A Robin wall in a quartic potential

(a) A particle on x > 0, with ψ′(0) = −(3/2)ψ(0), has H = −d²/dx² + V with V = x⁴ + x²/4 − 4x (ħ²/2m = 1). Enclose its lowest energy E₀.
(b) A particle on x > 0, with ψ′(0) = −2ψ(0), has H = −d²/dx² + V with V = x⁴ + x²/4 − 4x (ħ²/2m = 1). Enclose its lowest energy E₀.
(c) A particle on x > 0, with ψ′(0) = −3ψ(0), has H = −d²/dx² + V with V = x⁴ + x²/4 − 4x (ħ²/2m = 1). Enclose its lowest energy E₀.

Bounds are rounded outwards (lower ones down, upper ones up). Gaps and percentages come from the rounded numbers as printed.

(a) The energy is ∫(ψ′² + Vψ²) − (3/2)ψ(0)². Completing the square with any W gives ∫((ψ′ + Wψ)² + Uψ²), with U = V + W′ − W², plus a boundary term. The boundary term is (W(0) − 3/2)ψ(0)², so W(0) = 3/2 gives E₀ ≥ inf U.

For W = 3/2, U = x⁴ + x²/4 − 4x − 9/4, and
  U + 31/6 = x⁴ + x²/4 − 4x + 35/12 = (x − 1)²(x² + 11x/6 + 35/12) + x³/6 ≥ 0
so E₀ ≥ −31/6 > −5.167.

With W = 3/2 + ax, inf U is largest near a = −1.08. For W = 3/2 − x, U = x⁴ + x²/4 − 4x − 1 − (x² − 3x + 9/4), and
  U + 33/8 = x⁴ − 3x²/4 − x + 7/8 = (x² − 2/3)² + (7/12)(x − 6/7)² + 1/504 ≥ 0
so E₀ ≥ −33/8 = −4.125.

With W = 3/2 + ax + bx², inf U is largest near a = −1.30 and b = 1.00. For W = 3/2 − 13x/10 + x², U = x⁴ + x²/4 − 4x + 2x − 13/10 − (x⁴ − 13x³/5 + 469x²/100 − 39x/10 + 9/4), and
  U + 71/20 = 13x³/5 − 111x²/25 + 19x/10 = (13/5)x(x − 111/130)² + 29x/6500 ≥ 0
so E₀ ≥ −71/20 = −3.55.

Upper bound. In this form of the energy a trial state needs no condition at 0. Take ψ = (1 + x)φ with φ = e^(−2x), so that ψ′/φ = −2x − 1. Averaging over the normalized φ², ⟨xⁿ⁺¹⟩/⟨xⁿ⟩ = (n + 1)/4, so ⟨x⟩ = 1/4, ⟨x²⟩ = 1/8, ⟨x³⟩ = 3/32, ⟨x⁴⟩ = 3/32, ⟨x⁵⟩ = 15/128 and ⟨x⁶⟩ = 45/256. Then
  norm = ⟨x² + 2x + 1⟩ = 1/8 + 1/2 + 1 = 13/8
  kinetic = ⟨4x² + 4x + 1⟩ = 1/2 + 1 + 1 = 5/2
  potential = ⟨x⁶ + 2x⁵ + 5x⁴/4 − 7x³/2 − 31x²/4 − 4x⟩ = 45/256 + 15/64 + 15/128 − 21/64 − 31/32 − 1 = −453/256
Also ψ(0)²/∫φ² = 4, so E₀ ≤ (5/2 − 453/256 − 6)/(13/8) = −1349/416 < −3.242.

Take ψ = (1 + 3x/2 + 3x²)φ with φ = e^(−3x), so that ψ′/φ = −9x² + 3x/2 − 3/2. Averaging over the normalized φ², ⟨xⁿ⁺¹⟩/⟨xⁿ⟩ = (n + 1)/6, so ⟨x⟩ = 1/6, ⟨x²⟩ = 1/18, ⟨x³⟩ = 1/36, ⟨x⁴⟩ = 1/54, ⟨x⁵⟩ = 5/324, ⟨x⁶⟩ = 5/324, ⟨x⁷⟩ = 35/1944 and ⟨x⁸⟩ = 35/1458. Then
  norm = ⟨9x⁴ + 9x³ + 33x²/4 + 3x + 1⟩ = 1/6 + 1/4 + 11/24 + 1/2 + 1 = 19/8
  kinetic = ⟨81x⁴ − 27x³ + 117x²/4 − 9x/2 + 9/4⟩ = 3/2 − 3/4 + 13/8 − 3/4 + 9/4 = 31/8
  potential = ⟨9x⁸ + 9x⁷ + 21x⁶/2 − 123x⁵/4 − 527x⁴/16 − 129x³/4 − 47x²/4 − 4x⟩ = 35/162 + 35/216 + 35/216 − 205/432 − 527/864 − 43/48 − 47/72 − 2/3 = −7153/2592
Also ψ(0)²/∫φ² = 6, so E₀ ≤ (31/8 − 7153/2592 − 9)/(19/8) = −20437/6156 < −3.319.

So −3.550 ≤ E₀ ≤ −3.319, a gap of 14% of the height above the sum of min V and the bare contact level (1.65). Numerically (uncertified) E₀ ≈ −3.3607. On the same scale the lower bounds −5.167, −4.125 and −3.550 miss it by 109%, 46% and 11%, and the upper bounds −3.242 and −3.319 by 7.2% and 2.5%.

(b) The energy is ∫(ψ′² + Vψ²) − 2ψ(0)². The boundary term is (W(0) − 2)ψ(0)², so W(0) = 2 gives E₀ ≥ inf U.

For W = 2, U = x⁴ + x²/4 − 4x − 4, and
  U + 203/30 = x⁴ + x²/4 − 4x + 83/30 = (x² − 7/8)² + 2(x − 1)² + 1/960 ≥ 0
so E₀ ≥ −203/30 > −6.767.

With W = 2 + ax, inf U is largest near a = −1.09. For W = 2 − 11x/10, U = x⁴ + x²/4 − 4x − 11/10 − (121x²/100 − 22x/5 + 4), and
  U + 51/10 = x⁴ − 24x²/25 + 2x/5 = x²(x − 1/2)² + x(x − 5/8)² + x²/25 + 3x/320 ≥ 0
so E₀ ≥ −51/10 = −5.1.

Upper bound. Take ψ = (1 − x/4)φ with φ = e^(−3x/2), so that ψ′/φ = 3x/8 − 7/4. Averaging over the normalized φ², ⟨xⁿ⁺¹⟩/⟨xⁿ⟩ = (n + 1)/3, so ⟨x⟩ = 1/3, ⟨x²⟩ = 2/9, ⟨x³⟩ = 2/9, ⟨x⁴⟩ = 8/27, ⟨x⁵⟩ = 40/81 and ⟨x⁶⟩ = 80/81. Then
  norm = ⟨x²/16 − x/2 + 1⟩ = 1/72 − 1/6 + 1 = 61/72
  kinetic = ⟨9x²/64 − 21x/16 + 49/16⟩ = 1/32 − 7/16 + 49/16 = 85/32
  potential = ⟨x⁶/16 − x⁵/2 + 65x⁴/64 − 3x³/8 + 9x²/4 − 4x⟩ = 5/81 − 20/81 + 65/216 − 1/12 + 1/2 − 4/3 = −173/216
Also ψ(0)²/∫φ² = 3, so E₀ ≤ (85/32 − 173/216 − 6)/(61/72) = −3581/732 < −4.892.

So −5.100 ≤ E₀ ≤ −4.892, a gap of 11% of the height above the sum of min V and the bare contact level (1.83). Numerically (uncertified) E₀ ≈ −4.9255. On the same scale the lower bounds −6.767 and −5.100 miss it by 101% and 9.5%, and the upper by 1.8%.

(c) The energy is ∫(ψ′² + Vψ²) − 3ψ(0)². The boundary term is (W(0) − 3)ψ(0)², so W(0) = 3 gives E₀ ≥ inf U.

For W = 3, U = x⁴ + x²/4 − 4x − 9, and
  U + 59/5 = x⁴ + x²/4 − 4x + 14/5 = (x − 1)²(x² + 2x + 2) + (5/4)(x − 4/5)² ≥ 0
so E₀ ≥ −59/5 = −11.8.

With W = 3 + ax, inf U is largest near a = −0.673. For W = 3 − 27x/40, U = x⁴ + x²/4 − 4x − 27/40 − (729x²/1600 − 81x/20 + 9), and
  U + 387/40 = x⁴ − 329x²/1600 + x/20 = x²(x − 1/3)² + (2/3)x(x − 1/4)² + 239x²/14400 + x/120 ≥ 0
so E₀ ≥ −387/40 = −9.675.

Upper bound. Take ψ = (1 + x/10)φ with φ = e^(−3x), so that ψ′/φ = −3x/10 − 29/10. Averaging over the normalized φ², ⟨xⁿ⁺¹⟩/⟨xⁿ⟩ = (n + 1)/6, so ⟨x⟩ = 1/6, ⟨x²⟩ = 1/18, ⟨x³⟩ = 1/36, ⟨x⁴⟩ = 1/54, ⟨x⁵⟩ = 5/324 and ⟨x⁶⟩ = 5/324. Then
  norm = ⟨x²/100 + x/5 + 1⟩ = 1/1800 + 1/30 + 1 = 1861/1800
  kinetic = ⟨9x²/100 + 87x/50 + 841/100⟩ = 1/200 + 29/100 + 841/100 = 1741/200
  potential = ⟨x⁶/100 + x⁵/5 + 401x⁴/400 + x³/100 − 11x²/20 − 4x⟩ = 1/6480 + 1/324 + 401/21600 + 1/3600 − 11/360 − 2/3 = −4861/7200
Also ψ(0)²/∫φ² = 6, so E₀ ≤ (1741/200 − 4861/7200 − 18)/(1861/1800) = −71785/7444 < −9.643.

So −9.675 ≤ E₀ ≤ −9.643, a gap of 1.5% of the height above the sum of min V and the bare contact level (2.11). Numerically (uncertified) E₀ ≈ −9.6511. On the same scale the lower bounds −11.800 and −9.675 miss it by 102% and 1.1%, and the upper by 0.38%.